The best shape of cluster for the spinless t–V model on the decorated diamond lattice at n = 1/3

Spinless fermions move on an infinite three-dimensional lattice with sites A, B, C, D, E and F in each cell. Each cell's bonds, with the far end's cell offset in brackets, are A–C, B–C, B–D, B–E, B–F, D–A(1,0,0), E–A(0,1,0), F–A(0,0,1). Coordination numbers are 4 for A and B, and 2 for C, D, E and F.

  H = Σ_bonds [−t T_ij + V n_i n_j],

with T_ij = c†_i c_j + h.c. and n_i = c†_i c_i. Here t = 1 and V = 3. There are n = 1/3 fermions per site, or 2 per cell, and e is the ground-state energy per site.

Which of these clusters of five sites gives the highest lower bound on e? Sites are named by position, so B100 is site B of cell (1,0,0).
  (a) A000 B000 C000 D000 A100
  (b) B010 C010 D010 E100 A110
  (c) A000 B000 C000 D000 E000
  (d) B000 C000 D000 E000 F000

Bounds are rounded outwards (lower ones down, upper ones up). Gaps come from the printed numbers.

Averaging a ground state over the lattice's symmetries keeps its energy and gives equivalent terms equal means. The equivalent sites are A ~ B and C ~ D ~ E ~ F. So if a cluster operator h has the same total coefficient, for each type of term, as one cell of H − μ Σ n_i, then 6e − 2μ = ⟨h⟩, which is at least the lowest level λ of h over all sectors of particle number. Each bound has its own best μ, and a cluster's means refer to a mixture of the lowest states of h with the right density. A cell has eight bonds, so with the sites numbered as listed, equal weights are:
cluster | bonds | shape | weight of a bond | of a site (A, C)
(a) | 13 23 24 45 | path | 2 | 2/3, 2
(b) | 12 13 35 45 | path | 2 | 1, 4/3
(c) | 13 23 24 25 | tree | 2 | 1, 4/3
(d) | 12 13 14 15 | star | 2 | 2, 1

Upper bounds come from trial states. Uncorrelated sites, filled at random, have energy 4/9. A Hartree–Fock state in a doubled cell (densities that differ by up to 0.40 on equivalent sites) gives e ≤ −0.3832. Separate rods holding 7/8 of the bonds, in matrix-product states of bond dimension 120, give e ≤ −0.3964. A gap is the distance from a lower bound to −0.3964, relative to the energy 4/9 + 0.3964 ≈ 0.8408 gained over the uncorrelated sites.

Each bound is at its best μ. N lists the particle numbers in one optimal mixture, with uncertified probabilities.
cluster | equal weights | optimized weights | gap | N | seconds
(a) | −0.7370 | −0.7095 | 37% | 1 (0.23), 2 (0.77) | <0.1
(b) | −0.7489 | −0.7085 | 37% | 1 (0.31), 2 (0.69) | <0.1
(c) | −0.6868 | −0.6228 | 27% | 1 (0.405), 2 (0.482), 3 (0.113) | <0.1
(d) | −0.5701 | −0.5701 | 21% | 1 (0.83), 4 (0.17) | <0.1

Cluster (d) is best either way. Reweighting helps (c) most, by 0.0640.

The weights of (a), at μ = −0.58, round to
  h = −2.5(T_13 + T_45)/2 − 5.5(T_23 + T_24)/2 + 10.4(n_1 n_3 + n_4 n_5)/2 + 13.6(n_2 n_3 + n_2 n_4)/2 + 0.25(n_1 + n_5)/2 + 0.91 n_2 + 2.32(n_3 + n_4)/2.
With 0, 1, 2, … fermions the lowest levels are about 0.00, −3.098, −3.096, −1.24, 9.65, 27.48. The proved minimum gives e ≥ [−3.0983 − 0.58 × 2]/6 ≥ −0.7098. A separate certificate, not shown, has less rounded coefficients, and its own minimum over all particle numbers gives −0.7095.

The weights of (c), at μ = 0.6, round to
  h = −1.1 T_13 − 3.57 T_23 − 3.33(T_24 + T_25)/2 + 7.07 n_1 n_3 + 5.5 n_2 n_3 + 11.43(n_2 n_4 + n_2 n_5)/2 − 0.43 n_1 − 0.77 n_2 + 0.16 n_3 − 2.56(n_4 + n_5)/2.
The levels are about 0.00, −4.931, −4.939, −4.945, 1.69, 20.40. The proved minimum gives e ≥ [−4.9455 + 0.6 × 2]/6 ≥ −0.6243. A separate certificate with less rounded coefficients gives −0.6228.

For (d) the weights, at μ = 1.257, round to
  h = −8(T_12 + T_13 + T_14 + T_15)/4 + 24(n_1 n_2 + n_1 n_3 + n_1 n_4 + n_1 n_5)/4 − 2.514 n_1 − 5.028(n_2 + n_3 + n_4 + n_5)/4.
The levels are about 0.00, −5.935, −4.79, −5.10, −5.935, 16.46. The proved minimum gives e ≥ [−5.9346 + 1.257 × 2]/6 = −0.5701.

The gap 0.1737 of (d) splits among the terms of H by the difference of their uncertified means:
term | coefficient per site | mean in the bound | in the best trial state | part of the gap
T_ij | −4/3 | 0.4464 | 0.3617 | 0.113
n_i n_j | 4 | 0.0063 | 0.0215 | 0.061

Two shapes can share H, each adding its own λ. Pairing (d) with (a), (b) or (c) gains nothing at this precision.

Result: −0.5701 ≤ e ≤ −0.3964, a gap of 21%. The lower bound comes from cluster (d), as worked above. The best mean-field energy found, −0.3832, is too high by 0.0132 to 0.1869.

With V set to zero, the optimized bounds become (a) −0.7907, (b) −0.7878, (c) −0.7460 and (d) −0.6667, so the lead is unchanged.